Counting the levels of a Song–Lin-type potential for strangeonium

In the continuum in three dimensions, H = −2∇² + V(r), in GeV and GeV⁻¹, for two quarks of mass 0.5, with V(r) = −0.6/√r + 0.5√r. For E = 2.2, 1.9 and 1.6, limit the number N(ℓ) of levels below E with angular momentum ℓ, and the total Σ(2ℓ + 1)N(ℓ).

Limits and their constants are rounded outwards to the digits shown (lower ones down, upper ones up), before being turned into whole counts. The tables' limits and the percentages come from the printed numbers.

In t = ln r, N(ℓ) counts the levels of −d²/dt² − q below −λ², where λ = ℓ + ½ and q = r²(E − V)/2. At E = 2.2, q = 0.3r^(3/2) + 1.1r² − 0.25r^(5/2), which peaks at r ≈ 14 and vanishes at 21.7. As q ≤ 48.01 ≤ 7.5², only ℓ ≤ 6 can count (Hardy). Each nodal interval needs its own share of ∫q₊^p dt, where q₊ = max(q, 0) (Bargmann for p = 1, otherwise Glaser–Martin–Grosse–Thirring):
∫q₊ dt ≈ 59.851, times 1/2, gives N ≤ 29.93/λ
∫q₊² dt ≈ 1942.9, times 3/16, gives N ≤ 364.3/λ³
∫q₊⁴ dt ≈ 3094100, times 945/8192, gives N ≤ 357000/λ⁷
∫√q₊ dt ≈ 13.290, times 2/π, gives N ≤ 8.47, as V is monotonic (Calogero–Cohn)
Solvable wells in t, with y ∝ r^b, give both limits. Morse's c + A(2y − y²) has ⌈(√A − √(λ² − c))/|b| − ½⌉ levels. A negative count means none. Interval arithmetic proves:
(a) Aimed at ℓ = 4, y = (r/14)^(3/2) allows q ≥ −7.89 + 55(2y − y²), so N ≥ ⌈4.444 − 2√(λ² + 7.89)/3⌉.
(b) Aimed at ℓ = 0, y = (r/13)^(3/2) allows q ≥ −1.04 + 41(2y − y²), so N ≥ ⌈3.768 − 2√(λ² + 1.04)/3⌉.
(c) Aimed at ℓ = 0, y = (r/14)^(5/4) allows q ≤ 0.05 + 48(2y − y²), so N ≤ ⌈5.043 − 4√(λ² − 0.05)/5⌉.
The table has the three integral limits that depend on λ, which are to be rounded down, and the lettered ones, which are to be rounded up. Then come the range that all the limits prove, Calogero and Cohn's included, and the true N from a validated node count.
ℓ | p=1 | p=2 | p=4 | (a) | (b) | (c) | proved | N
0 | 59.9 | 2920 | 45700000 | 2.54 | 3.01 | 4.69 | 4–5 | 4
1 | 19.96 | 108 | 20900 | 2.32 | 2.55 | 3.86 | 3–4 | 3
2 | 11.98 | 23.4 | 585 | 1.93 | 1.96 | 3.06 | 2–4 | 3
3 | 8.56 | 8.50 | 55.5 | 1.45 | 1.33 | 2.25 | 2–3 | 2
4 | 6.66 | 3.998 | 9.56 | 0.90 | 0.69 | 1.45 | 1–2 | 2
5 | 5.45 | 2.19 | 2.35 | 0.32 | 0.03 | 0.65 | 1 | 1
6 | 4.61 | 1.33 | 0.73 | −0.28 | −0.62 | −0.15 | 0 | 0
The total, 71, is bracketed by 4 + 9 + 10 + 14 + 9 + 11 = 57 and 5 + 12 + 20 + 21 + 18 + 11 = 87. For ℓ ≤ 6, Bargmann alone allows 388, and all the integrals 177. Numerically, as λ rises from ½, N drops at λ ≈ 1.27, 2.95, 4.57 and 6.15. These have Σλ ≈ 14.94 and Σλ³ ≈ 355.8, which are 50% and 98% of their Lieb–Thirring limits, 29.93 and 364.3.

At E = 1.9, q = 0.05(6r^(3/2) + 19r² − 5r^(5/2)), which peaks at r ≈ 11 and vanishes at 16.8. As q ≤ 25.65 ≤ 5.5², only ℓ ≤ 4 can count. The integrals are about 32.153, 557.20, 253150 and 9.7828, so N ≤ 16.08/λ, 104.5/λ³, 29210/λ⁷ and 6.23.
(a) Aimed at ℓ = 0, y = (r/10)^(3/2) allows q ≥ −0.53 + 22(2y − y²), so N ≥ ⌈2.626 − 2√(λ² + 0.53)/3⌉.
(b) Aimed at ℓ = 0, y = (r/11)^(5/4) allows q ≤ 26(2y − y²), so N ≤ ⌈3.580 − 4λ/5⌉.
ℓ | p=1 | p=2 | p=4 | (a) | (b) | proved | N
0 | 32.2 | 836 | 3740000 | 2.03 | 3.18 | 3–4 | 3
1 | 10.8 | 30.97 | 1710 | 1.51 | 2.38 | 2–3 | 2
2 | 6.44 | 6.69 | 47.9 | 0.89 | 1.58 | 1–2 | 2
3 | 4.60 | 2.44 | 4.54 | 0.24 | 0.78 | 1 | 1
4 | 3.58 | 1.15 | 0.79 | −0.42 | −0.02 | 0 | 0
The total, 26, is bracketed by 3 + 6 + 5 + 7 = 21 and 4 + 9 + 10 + 7 = 30.

At E = 1.6, q = 0.3r^(3/2) + 0.8r² − 0.25r^(5/2), which peaks at r ≈ 7.9 and vanishes at 12.5. As q ≤ 12.74 ≤ 4.5², only ℓ ≤ 3 can count. The integrals are about 16.0963, 138.43, 15510 and 6.9617, so N ≤ 8.049/λ, 25.96/λ³, 1790/λ⁷ and 4.44.
(a) Aimed at ℓ = 0, y = (r/7.9)^(3/2) allows q ≥ −0.52 + 13(2y − y²), so N ≥ ⌈1.903 − 2√(λ² + 0.52)/3⌉.
(b) Aimed at ℓ = 0, y = (r/7.9)^(5/4) allows q ≤ 13(2y − y²), so N ≤ ⌈2.385 − 4λ/5⌉.
ℓ | p=1 | p=2 | p=4 | (a) | (b) | proved | N
0 | 16.1 | 208 | 230000 | 1.31 | 1.99 | 2 | 2
1 | 5.37 | 7.70 | 105 | 0.79 | 1.19 | 1–2 | 1
2 | 3.22 | 1.67 | 2.94 | 0.16 | 0.39 | 1 | 1
3 | 2.30 | 0.61 | 0.28 | −0.48 | −0.41 | 0 | 0
The total, 10, is bracketed by 2 + 3 + 5 = 10 and 2 + 6 + 5 = 13.